The best shape of cluster for the pair-hopping model on the triangular lattice at n = 7/6

Spin-½ electrons move on an infinite two-dimensional lattice. The bond vectors, in the lattice basis, are (1,0), (0,1), (1,1). Each site has six bonds.

  H = Σ_bonds [−t T_ij − W P_ij],

with T_ij = Σ_σ (c†_iσ c_jσ + h.c.), n_i = n_i↑ + n_i↓ and P_ij = c†_i↑ c†_i↓ c_j↓ c_j↑ + h.c. Here t = 1 and W = 1. There are n = 7/6 electrons per site, and e is the ground-state energy per site.

Which of these clusters of six sites gives the highest lower bound on e? Sites are named by position, so 10 is the site at (1,0).
  (a) 01 02 10 11 13 22
  (b) 02 10 11 12 22 33
  (c) 00 01 02 10 12 21
  (d) 00 01 02 10 12 22
  (e) 00 01 10 12 21 22
  (f) 00 01 02 03 11 13
  (g) 00 01 02 10 11 12
  (h) 00 01 10 11 12 21
  (i) 00 01 02 11 12 22

Bounds are rounded outwards (lower ones down, upper ones up). Gaps come from the printed numbers.

Averaging a ground state over the lattice's symmetries keeps its energy and gives equivalent terms equal means. So if a cluster operator h has the same total coefficient, for each type of term, as one cell of H − μ Σ n_i, then e − (7/6)μ = ⟨h⟩, which is at least the lowest level λ of h over all sectors of particle number and Sᶻ. Each bound has its own best μ, and a cluster's means refer to a mixture of the lowest states of h with the right density. A cell has three bonds, so with the sites numbered as listed, equal weights are:
cluster | bonds | shape | weight of a bond | of a site
(a) | 12 14 25 34 46 | tree | 3/5 | 1/6
(b) | 14 23 34 35 45 56 | triangle, three dangling sites | 1/2 | 1/6
(c) | 12 14 23 25 35 46 | triangle, three dangling sites | 1/2 | 1/6
(d) | 12 14 23 25 35 56 | triangle, three dangling sites | 1/2 | 1/6
(e) | 12 13 24 35 46 56 | 6-ring | 1/2 | 1/6
(f) | 12 15 23 25 34 36 46 | two triangles | 3/7 | 1/6
(g) | 12 14 15 23 25 26 36 45 56 | four triangles | 1/3 | 1/6
(h) | 12 13 14 24 25 34 36 45 46 | four triangles | 1/3 | 1/6
(i) | 12 14 23 24 25 35 45 46 56 | four triangles | 1/3 | 1/6

Upper bounds come from trial states. Uncorrelated sites, filled at random, have energy 0. A BCS state (on-site pair amplitudes up to 0.38) gives e ≤ −2.2834. Separate strips holding 5/6 of the bonds, in matrix-product states of bond dimension 50, give e ≤ −2.0051. A gap is the distance from a lower bound to −2.2834, relative to the energy 2.2834 gained over the uncorrelated sites.

Each bound is at its best μ. N lists the particle numbers in one optimal mixture, with uncertified probabilities.
cluster | equal weights | optimized weights | gap | N | seconds
(a) | −4.4762 | −4.1152 | 80% | 6 (0.50), 8 (0.50) | 0.4
(b) | −4.1425 | −3.4769 | 52% | 6 (0.50), 8 (0.50) | 0.3
(c) | −4.1295 | −3.6212 | 59% | 6 (0.50), 8 (0.50) | 0.4
(d) | −4.1417 | −3.5506 | 55% | 6 (0.50), 8 (0.50) | 0.5
(e) | −4.3208 | −4.3208 | 89% | 6 (0.50), 8 (0.50) | 0.2
(f) | −3.6047 | −3.4496 | 51% | 6 (0.50), 8 (0.50) | 0.3
(g) | −3.1746 | −3.0217 | 32% | 6 (0.50), 8 (0.50) | 0.5
(h) | −3.2167 | −2.9977 | 31% | 6 (0.50), 8 (0.50) | 0.5
(i) | −3.2461 | −3.0087 | 32% | 6 (0.50), 8 (0.50) | 0.3

Cluster (h) is best after optimization, while with equal weights (g) is best. Reweighting helps (b) most, by 0.6656.

The weights of (i), at μ = 1.89, round to
  h = −1.46(T_12 + T_14 + T_23 + T_35 + T_46 + T_56)/6 − 1.54(T_24 + T_25 + T_45)/3 − 1.12(P_12 + P_14 + P_23 + P_35 + P_46 + P_56)/6 − 1.88(P_24 + P_25 + P_45)/3 − 0.29(n_1 + n_3 + n_6)/3 − 1.6(n_2 + n_4 + n_5)/3.
With 0, 1, 2, … electrons the lowest levels are about 0.00, −1.71, −3.92, −4.15, −4.83, −4.88, −5.213, −5.10, −5.214, −4.92, −4.92, −3.97, −3.78. The proved minimum gives e ≥ −5.2142 + 1.89 × 7/6 = −3.0092. A separate certificate, not shown, has less rounded coefficients, and its own minimum over all particle numbers gives −3.0087.

For (h), at μ = 1.77, h is the sum over rows of the coefficient times the average of the operators.
operators | equal share | mean at equal shares (uncertified) | optimized coefficient, rounded
T_ij, total −3:
  T_12, T_13 | 2/9 | 0.88 | −0.51
  T_14 | 1/9 | 0.39 | −0.55
  T_24, T_34 | 2/9 | 0.54 | −0.87
  T_25, T_36 | 2/9 | 0.90 | −0.38
  T_45, T_46 | 2/9 | 0.78 | −0.69
P_ij, total −3:
  P_12, P_13 | 2/9 | 0.35 | −0.22
  P_14 | 1/9 | 0.29 | −0.69
  P_24, P_34 | 2/9 | 0.30 | −1.32
  P_25, P_36 | 2/9 | 0.37 | 0.08
  P_45, P_46 | 2/9 | 0.36 | −0.85
n_i, total −1.77:
  n_1 | 1/6 | 1.26 | −0.25
  n_2, n_3 | 1/3 | 1.09 | −0.5
  n_4 | 1/6 | 0.93 | −0.85
  n_5, n_6 | 1/3 | 1.32 | −0.17
The levels are about 0.00, −1.70, −3.88, −4.21, −4.70, −4.78, −5.063, −4.98, −5.063, −4.75, −4.76, −3.85, −3.54. The proved minimum gives e ≥ −5.0629 + 1.77 × 7/6 = −2.9979. A separate certificate with less rounded coefficients gives −2.9977. Equal weights let ⟨T_25⟩ exceed ⟨T_14⟩ by 0.51, and the optimum brings both to about 0.67.

The gap 0.7143 of (h) splits among the terms of H by the difference of their uncertified means:
term | coefficient per site | mean in the bound | in the best trial state | part of the gap
T_ij | −3 | 0.671 | 0.447 | 0.672
P_ij | −3 | 0.328 | 0.314 | 0.042

Two shapes can share H, each adding its own λ. Pairing (h) with (a), (b), (c), (d), (e), (f), (g) or (i) gains nothing at this precision.

Result: −2.9977 ≤ e ≤ −2.2834, a gap of 31%. The lower bound comes from the separate certificate for cluster (h).

With W tripled, the optimized bounds become (a) −6.6771, (b) −6.2346, (c) −6.4994, (d) −6.3558, (e) −6.8782, (f) −6.2458, (g) −5.8507, (h) −5.7219 and (i) −5.8226, so the lead is unchanged.